Stability against breakup of charges (−1, +2, +2, −3) of masses (5, 2, 1.5, 1)

Four point charges move in continuous three-dimensional space, with H = Σ pᵢ²/2mᵢ + Σᵢ<ⱼ qᵢqⱼ/rᵢⱼ and ħ = 1. Particles 1 to 4 have charges −1, +2, +2, −3 and masses 5, 2, 1.5, 1. E is the bottom of the spectrum, at zero total momentum. Labels such as 12 name groups of particles. Is there a bound state, and by how much?

All bounds are rounded outwards (lower ones down, upper ones up). Percentages come from the printed numbers and, except the first trial function's, are rounded down.

By the HVZ theorem the continuum starts at the lowest breakup into two fragments. A trial energy proves binding only against lower bounds on those. A fragment with no attraction counts as 0, and a pair with attraction −g/r and ν = 1/mᵢ + 1/mⱼ has −g²/(2ν). Triples are bounded below by a verified local energy (Barta) or by their pairs. Upper bounds come from Gaussians or from their own breakups. Rounded outwards:
12: g = 2, ν = 0.7, energy [−2.8572, −2.8571]
13: g = 2, ν = 13/15, energy [−2.3077, −2.3076]
24: g = 6, ν = 1.5, energy −12
34: g = 6, ν = 5/3, energy −10.8
123: [−2.8623, −2.8571], not shown to be below its pair 12
124: [−12.0212, −12.0000], not shown to be below its pair 24
134: [−10.8143, −10.8000], not shown to be below its pair 34
234: [−15.1999, −15.1621], at least 26% below its pair 24

The breakups are:
fragments | their charges | energy
234 + 1 | +1, −1 | [−15.1999, −15.1621]
13 + 24 | +1, −1 | [−14.3077, −14.3076]
12 + 34 | +1, −1 | [−13.6572, −13.6571]
124 + 3 | −2, +2 | [−12.0212, −12.0000]
134 + 2 | −2, +2 | [−10.8143, −10.8000]
123 + 4 | +3, −3 | [−2.8623, −2.8571]
14 + 23 | −4, +4 | 0
The lowest is 234 + 1. If the lowest breakup has oppositely charged fragments, their 1/r tail binds them. Here every breakup is of that type. So the system is bound whatever a trial function gives.

A first trial function is exp(−Σ aᵢⱼrᵢⱼ²), with a₁₂ = 0.32, a₁₃ = 1.4, a₂₄ = 4.3, a₃₄ = 0.34 and the rest zero. Its kinetic energy is (3/2)Σaν ≈ (3/2)(0.32 × 0.7 + 1.4 × 13/15 + 4.3 × 1.5 + 0.34 × 5/3) ≈ 12.68. Each ⟨1/r⟩ is √(8/(πΩ)), where Ω is the pair's resistance in a network of conductances aᵢⱼ: Ω₁₂ = 1.733, Ω₁₃ = 0.6415, Ω₁₄ = 1.750, Ω₂₃ = 1.737, Ω₂₄ = 0.2248, Ω₃₄ = 1.708. The potential energy is −2 × 1.212 − 2 × 1.992 + 3 × 1.206 + 4 × 1.211 − 6 × 3.366 − 6 × 1.221 ≈ −25.47. The total, about −12.79, is 16% short of −15.1999.

Sums of such Gaussians, with every aᵢⱼ locally optimized as a random search adds terms, under a growing cap on their widths, give in ball arithmetic the upper bounds U. Margins are relative, and rounded down.
Gaussians | U | margin below −15.1999 | below −15.1621 (no proof) | seconds
1 | −12.80 | −15.8% | −15.6% | 0.02
3 | −15.17 | −0.197% | 0.0521% | 0.07
8 | −16.04 | 5.52% | 5.79% | 0.2
20 | −16.4139 | 7.98% | 8.25% | 0.8
60 | −16.5045 | 8.58% | 8.85% | 2.4
200 | −16.5142 | 8.64% | 8.91% | 12

U first passes −15.1999 with eight Gaussians. The system is bound, by at least 1.31. A separate splitting of H into triples gives E ≥ −17.585, so the binding energy is at most 2.43.

In the last trial state (⟨1/r⟩ is rounded so as to raise the energy, and ⟨r⟩ is uncertified):
pairs | qᵢqⱼ | ⟨1/r⟩ | ⟨r⟩ | ⟨r⟩ of the pair alone
12 | −2 | 2.0061 | 0.729 | 0.525
13 | −2 | 1.9657 | 0.733 | 0.650
14 | +3 | 1.5974 | 0.805 | –
23 | +4 | 1.8626 | 0.690 | –
24 | −6 | 3.3909 | 0.464 | 0.375
34 | −6 | 2.8301 | 0.556 | 0.417